The order of levels in a quadratic-plus-octic potential in three dimensions

(a) A particle in three dimensions has H = −∇² + V with V = r⁸ − r²/4 (ħ²/2m = 1). Let E(n, ℓ) be the level with n radial nodes and angular momentum ℓ ≥ 0. Place E(1, 0) among the nodeless levels E(0, ℓ).
(b) As in (a), with V = r⁸ − r²/2.

Bounds are rounded outwards (lower ones down, upper ones up). Percentages come from the rounded numbers as printed.

(a) Sector ℓ = 0. Here ∇²ψ = ψ″ + 2ψ′/r, with weight r². The harmonic potential V₀ = 9r² has levels eₙ = 3(4n + 3). Since
  V − V₀ + 28/3 = r⁸ − 37r²/4 + 28/3 = (r² − 4/3)²(r⁴ + 8r²/3 + 21/4) + r⁴/12 + r²/108 ≥ 0
min–max gives E(1, 0) ≥ 21 − 28/3 = 35/3.

Take φ = e^(−2r²) and the orthogonal χ = (r² − 3/8)φ. Matrix elements are taken as (g, Hh) = ∫(g′h′ + Vgh). Averaging over the normalized φ², ⟨rⁿ⁺²⟩/⟨rⁿ⟩ = (n + 3)/8, so ⟨r²⟩ = 3/8, ⟨r⁴⟩ = 15/64, ⟨r⁶⟩ = 105/512, ⟨r⁸⟩ = 945/4096, ⟨r¹⁰⟩ = 10395/32768 and ⟨r¹²⟩ = 135135/262144. Then
  (φ, Hφ) = ⟨r⁸ + 63r²/4⟩ = 945/4096 + 189/32 = 25137/4096
  (φ, Hχ) = ⟨r¹⁰ − 3r⁸/8 + 63r⁴/4 − 445r²/32⟩ = 10395/32768 − 2835/32768 + 945/256 − 1335/256 = −5295/4096
  (χ, Hχ) = ⟨r¹² − 3r¹⁰/4 + 9r⁸/64 + 63r⁶/4 − 445r⁴/16 + 3127r²/256⟩ = 135135/262144 − 31185/131072 + 8505/262144 + 6615/2048 − 6675/1024 + 9381/2048 = 209979/131072
  ‖χ‖² = ⟨r⁴ − 3r²/4 + 9/64⟩ = 15/64 − 9/32 + 9/64 = 3/32
The Ritz values solve (E − 25137/4096)(E − 69993/4096) = 9345675/524288, so E(0, 0) ≤ 47565/4096 − √((5607/1024)² + 9345675/524288) < 4.70 and E(1, 0) ≤ 47565/4096 + √((5607/1024)² + 9345675/524288) < 18.53.

Sector ℓ = 1, where ψ = rf(r) times a harmonic and the weight is r⁴. The state f = e^(−ar²/2) has ⟨rⁿ⁺²⟩/⟨rⁿ⟩ = (n + 5)/(2a), and kinetic energy 5a/2. So ⟨H⟩ = 5a/2 + 3465/(16a⁴) − 5/(8a), which has a minimum near a = 3.21, and a = 3 gives E(0, 1) ≤ 15/2 + 385/144 − 5/24 = 1435/144 < 9.97.

Sector ℓ = 3, where ψ = r³f(r) times a harmonic and the weight is r⁸. Here H ≥ inf U with U = V + div W − W² and div W = W′ + 8W/r. For W = r⁴ − 7r³/16 + 21r/8,
  div W = 12r³ − 77r²/16 + 189/8 and W² = r⁸ − 7r⁷/8 + 49r⁶/256 + 21r⁵/4 − 147r⁴/64 + 441r²/64
  U = 7r⁷/8 − 49r⁶/256 − 21r⁵/4 + 147r⁴/64 + 12r³ − 765r²/64 + 189/8
  U − 4109/192 = (r − 1)²[(r − 5/4)²(7r³/8 + 719r²/192 + 319r/64 + 2039/1536) + (1/1024)(r − 11)² + 259/8192] + r⁶/768 ≥ 0
so E(0, 3) ≥ 4109/192 > 21.40.

So E(0, 1) < E(1, 0) < E(0, 3), with 11.66 ≤ E(1, 0) ≤ 18.53, a width of 55% of its numerical height above E(0, 0). These bounds don't place E(0, 2). Numerically (uncertified), E(1, 0) ≈ 17.131, E(0, 0) ≈ 4.598, E(0, 1) ≈ 9.243, E(0, 2) ≈ 14.903 and E(0, 3) ≈ 21.468.

(b) Sector ℓ = 0. Here ∇²ψ = ψ″ + 2ψ′/r, with weight r². Let ξ = P exp(−∫W dr) have one node. States that vanish at ξ's node form a subspace of codimension one, on which Barta's argument works on each side, so E(1, 0) ≥ inf U with U = Hξ/ξ = V + div W − W² + (2WP′ − ∇²P)/P and div W = W′ + 2W/r. W is chosen to cancel the pole, and primes mean d/dr. Take P = r² − 3/5 and W = 9r³/10 + 49r/25. Then
  2WP′ − ∇²P = 18r⁴/5 + 196r²/25 − 6 = (18r²/5 + 10)(r² − 3/5)
  V + div W − W² = r⁸ − 81r⁶/100 − 441r⁴/125 + 99r²/625 + 147/25
  U = r⁸ − 81r⁶/100 − 441r⁴/125 + 2349r²/625 + 397/25
  U − 79/5 = (r² − 7/5)²(r⁴ + 16943r²/8575 + 2/49) + 97r⁶/6860 + 22r⁴/6125 ≥ 0
so E(1, 0) ≥ 79/5 = 15.8.

Take φ = e^(−2r²) and the orthogonal χ = (r² − 3/8)φ. Averaging over the normalized φ², ⟨rⁿ⁺²⟩/⟨rⁿ⟩ = (n + 3)/8, so ⟨r²⟩ = 3/8, ⟨r⁴⟩ = 15/64, ⟨r⁶⟩ = 105/512, ⟨r⁸⟩ = 945/4096, ⟨r¹⁰⟩ = 10395/32768 and ⟨r¹²⟩ = 135135/262144. Then
  (φ, Hφ) = ⟨r⁸ + 31r²/2⟩ = 945/4096 + 93/16 = 24753/4096
  (φ, Hχ) = ⟨r¹⁰ − 3r⁸/8 + 31r⁴/2 − 221r²/16⟩ = 10395/32768 − 2835/32768 + 465/128 − 663/128 = −5391/4096
  (χ, Hχ) = ⟨r¹² − 3r¹⁰/4 + 9r⁸/64 + 31r⁶/2 − 221r⁴/8 + 1559r²/128⟩ = 135135/262144 − 31185/131072 + 8505/262144 + 3255/1024 − 3315/512 + 4677/1024 = 207291/131072
  ‖χ‖² = ⟨r⁴ − 3r²/4 + 9/64⟩ = 15/64 − 9/32 + 9/64 = 3/32
The Ritz values solve (E − 24753/4096)(E − 69097/4096) = 9687627/524288, so E(0, 0) ≤ 46925/4096 − √((5543/1024)² + 9687627/524288) < 4.55 and E(1, 0) ≤ 46925/4096 + √((5543/1024)² + 9687627/524288) < 18.37.

Sector ℓ = 2, where ψ = r²f(r) times a harmonic and the weight is r⁶. The state f = e^(−ar²/2) has ⟨rⁿ⁺²⟩/⟨rⁿ⟩ = (n + 7)/(2a), and kinetic energy 7a/2. So ⟨H⟩ = 7a/2 + 9009/(16a⁴) − 7/(4a), which has a minimum near a = 3.62, and a = 7/2 gives E(0, 2) ≤ 49/4 + 1287/343 − 1/2 = 21269/1372 < 15.51.

Sector ℓ = 4, where ψ = r⁴f(r) times a harmonic and the weight is r¹⁰. Here H ≥ inf U with U = V + div W − W² and div W = W′ + 10W/r. For W = 4r,
  div W = 44 and W² = 16r²
  U = r⁸ − 33r²/2 + 44
  U − 187/8 = r⁸ − 33r²/2 + 165/8 = (r² − 3/2)²(r⁴ + 3r² + 11/4) + 4(r² − 15/8)² + 3/8 ≥ 0
so E(0, 4) ≥ 187/8 > 23.37.

So E(0, 2) < E(1, 0) < E(0, 4), with 15.80 ≤ E(1, 0) ≤ 18.37, a width of 21% of its numerical height above E(0, 0). These bounds don't place E(0, 3). Numerically (uncertified), E(1, 0) ≈ 16.918, E(0, 0) ≈ 4.438, E(0, 2) ≈ 14.639, E(0, 3) ≈ 21.166 and E(0, 4) ≈ 28.527.